Two-dimensional H₂⁺ at a bond length of 5, odd in x and z: a short moment bootstrap, with its complete proof

An electron moves in the xz plane around two fixed nuclei on the z axis: A, of charge 1, at z = −2.5, and B, of charge 1, at z = 2.5. Its distances are a from A and b from B. E is the lowest level that is odd in x and z. In atomic units, without the constant Coulomb energy between A and B,
  H = −∇²/2 + V, with V = −1/a − 1/b.
A large variational calculation gives E ≈ −0.358611 (computed), and the continuum for this symmetry starts at 0. The task is to bound E from below without a basis set, by a proof that can be checked by hand.

Use the elliptic coordinates λ = (a + b)/5 and μ = (a − b)/5, and let p = λ² − μ², so that λ ≥ 1, −1 ≤ μ ≤ 1 and V = −4λ/(5p). The lowest state is unique and has no nodes beyond those that its symmetry forces, so it is χ times a function of λ and μ that is even in μ, where χ = xz. As ∇²χ = 0, ∇²(χf) = χΔf, where Δf = ∇²f + 2∇χ·∇f/χ. Then
  |∇λ|² = 4(λ² − 1)/(25p), |∇μ|² = 4(1 − μ²)/(25p), ∇λ·∇μ = 0, Δλ = 4λ/(5p) − 8/(25λp), Δμ = 8/(25μp) − 4μ/(5p).

Let ψ be the lowest state, ⟨X⟩ the mean of X with weight |ψ|², and g = ∇ ln(ψ/χ). For any function f, ⟨f(H − E)⟩ = 0, which after integrating by parts reads
  ⟨f|g|²/2 + f(V − E) − Δf/4⟩ = 0.
For any vector field Y, integrating by parts gives
  ⟨Y·g + div Y/2⟩ = 0,
where div includes the weight |χ|², so that div(h∇v) = ∇h·∇v + hΔv. Here Y and ∇f must stay bounded near the charges, have no jumps, and grow at most like a power, so that no boundary term is left. The bootstrap keeps a few of these identities, forgets that they come from a wave function, and allows any probability distribution of the configuration and of g that satisfies them. The bound is the lowest energy of any allowed distribution. An identity that this distribution already satisfies can't improve it alone. One that it violates may not either, if other distributions tie with it. To prove a bound, add the identities with multipliers, so that f and Y become sums. Completing the square in g gives
  ⟨f(V − E) − Δf/4 + div Y/2 − |Y|²/(2f)⟩ ≤ 0, provided that f ≥ 0.
So if the function in these brackets is nowhere negative with E₀ in place of E, then (E − E₀)⟨f⟩ ≥ 0, and E ≥ E₀. “Proved” means that this was verified rigorously for all configurations by Bernstein subdivision. Proved bounds are rounded outwards. Limits are for ε → 0⁺, and a vanishing probability can still add to a mean that is large there. The distributions are rounded, so they meet even the kept identities only to within about 3% of their terms.

Each round scans a list of 15 simple identities for single additions, taking each f with its matching Y. It also looks for groups, by adding all the identities up to some degree and, if they gain, dropping the least useful in turn. It sets aside additions that gain too little, are numerically doubtful, or would make more than 8 identities in all. Of the rest it keeps the one with the largest estimate of ln(old gap/new gap)/(n + 1), even if another has a better bound. Here n is the number of identities added, and the gap is to the computed E. Any other additions shown are picked afterwards, and only if their bounds are worse and don't nearly tie. The tests on the distributions also come afterwards, and play no part in the choice.

Start with (1) and (2):
  (1) f = 1: ⟨|g|²⟩/2 − 4⟨λ/p⟩/5 − E = 0.
  (2) Y = ∇λ: ⟨∇λ·g⟩ + 2⟨λ/p⟩/5 − 4⟨1/(λp)⟩/25 = 0.
With f = 1 and Y = 3.34∇λ, E ≥ −0.9 is proved.
The allowed distribution with the lowest energy is about this one (computed), which no wave function has:
  probability 1 at λ = 1/ε + 1, μ = 0 (far away, in the midplane), with g = −3.34∇λ
  probability 4.4ε at λ = 1 + ε, μ = 1 (at B), with g = −3.34∇λ

Round 1. Some of the candidate identities, tested on this distribution with E = −0.9:
  (3) f = λ: ⟨λ|g|²⟩/2 + 2⟨1/(λp)⟩/25 − ⟨λ/p⟩/5 − 4⟨λ²/p⟩/5 − E⟨λ⟩ = 0.
    Here the left side tends to +∞.
  (4) Y = μ²∇λ: ⟨μ²∇λ·g⟩ + 2⟨λμ²/p⟩/5 − 4⟨μ²/(λp)⟩/25 = 0.
    Here the left side is 0 + 0.880 − 0.352 ≈ 0.528.
  (5) Y = μ∇μ: ⟨μ∇μ·g⟩ + 6⟨1/p⟩/25 − 12⟨μ²/p⟩/25 = 0.
    Here the left side is 0 + 0.53 − 1.06 ≈ −0.53.
  (6) Y = λ∇λ: ⟨λ∇λ·g⟩ + 12⟨λ²/p⟩/25 − 6⟨1/p⟩/25 = 0.
    Here the left side tends to −∞.
Adding identities to those kept so far would give (computed):
  (4): no gain (meaning under about 1% of what is left to gain)
  (3) and (5): E ≥ −0.37
  (3) and (6): E ≥ −0.54
Keep (3) and (5). Leaving one of them out would give, for example (computed):
  (3) alone: E ≥ −0.54
  (5) alone: E ≥ −0.47
With none left out, the optimum is near f = 1 + 0.189λ and Y = 3.22∇λ − 0.968μ∇μ.
The search goes on, and adds identities in one more round. A short proof is then sought for each round in turn, from the last back, and this is the latest round that gives one. The best bound proved along the way, by Bernstein subdivision, is E ≥ −0.3667, with f = 1 + 0.66λ + 0.15μ² and Y = (3.98 + 0.9λ)∇λ − 1.37μ∇μ.

No short proof is found for E₀ = −0.372, so settle for E₀ = −0.375. Try larger and larger scales for the multipliers, rounding them to whole numbers one at a time and optimizing the rest again. The shortest proof found has f = 9 + 2λ and Y = 30∇λ − 9μ∇μ. Then
  Δf = 8(5λ − 2/λ)/(25p)
  div Y = −12(20/λ + 9 − 50λ − 18μ²)/(25p)
  |Y|² = 144(λ² − 1)/p + 324μ²(1 − μ²)/(25p)
  U = f(V − E₀) − Δf/4 + div Y/2 = 0.04(−116/λ − 2(27 − 55λ + 20λ² − 54μ²) + 9.375p(9 + 2λ))/p
No term of f is negative, so it remains to show that 2fU ≥ |Y|². Multiply by D = 100λ(λ² − μ²), which is positive:
  2DU = −928 − 432λ + 880λ² + 355λ³ + 189λμ² + 150λ⁴ − 150λ²μ²
  D|Y|² = −14400λ + 14400λ³ + 1296λμ² − 1296λμ⁴
  N = D(2fU − |Y|²) = −8352 + 8656λ + 7056λ² − 9445λ³ + 405λμ² + 2060λ⁴ − 972λ²μ² + 300λ⁵ − 300λ³μ² + 1296λμ⁴
Using the symmetry, put λ = 1 + v, with 0 ≤ μ ≤ 1 and v ≥ 0. Then
  N = 275 + 4173v − 867μ² − 5919v² − 2439μ²v + 1795v³ + 1296μ⁴ − 1872μ²v² + 3560v⁴ + 1296μ⁴v − 300μ²v³ + 300v⁵
Rounding each coefficient down gives N ≥ Q, where
  Q = 275 + 4170v − 867μ² − 5920v² − 2440μ²v + 1790v³ + 1290μ⁴ − 1880μ²v² + 3560v⁴ + 1290μ⁴v − 300μ²v³ + 300v⁵
    Its terms come closest to cancelling near v = 0.76, μ² = 0.91, so try simple squares, including some that are small there, and choose among them by linear programming:
    = 2000v(1 − v)² + 25(20 + 3v)(μ² − 2v²)² + 108v(3 − 4v)² + 5(2 − 3v)²(μ² + 33v²) + 170(1 − 2μ²)² + 2(1 − μ²)²(52 + 595v) + 1 + 8v + μ² + 12v² + 42v³ + 6μ⁴ + 75μ²v² + 75v⁴ + 25μ⁴v
In the final forms, every term is a product of squares and of factors that are nonnegative in the allowed ranges, so N ≥ 0 everywhere, and E ≥ −0.375.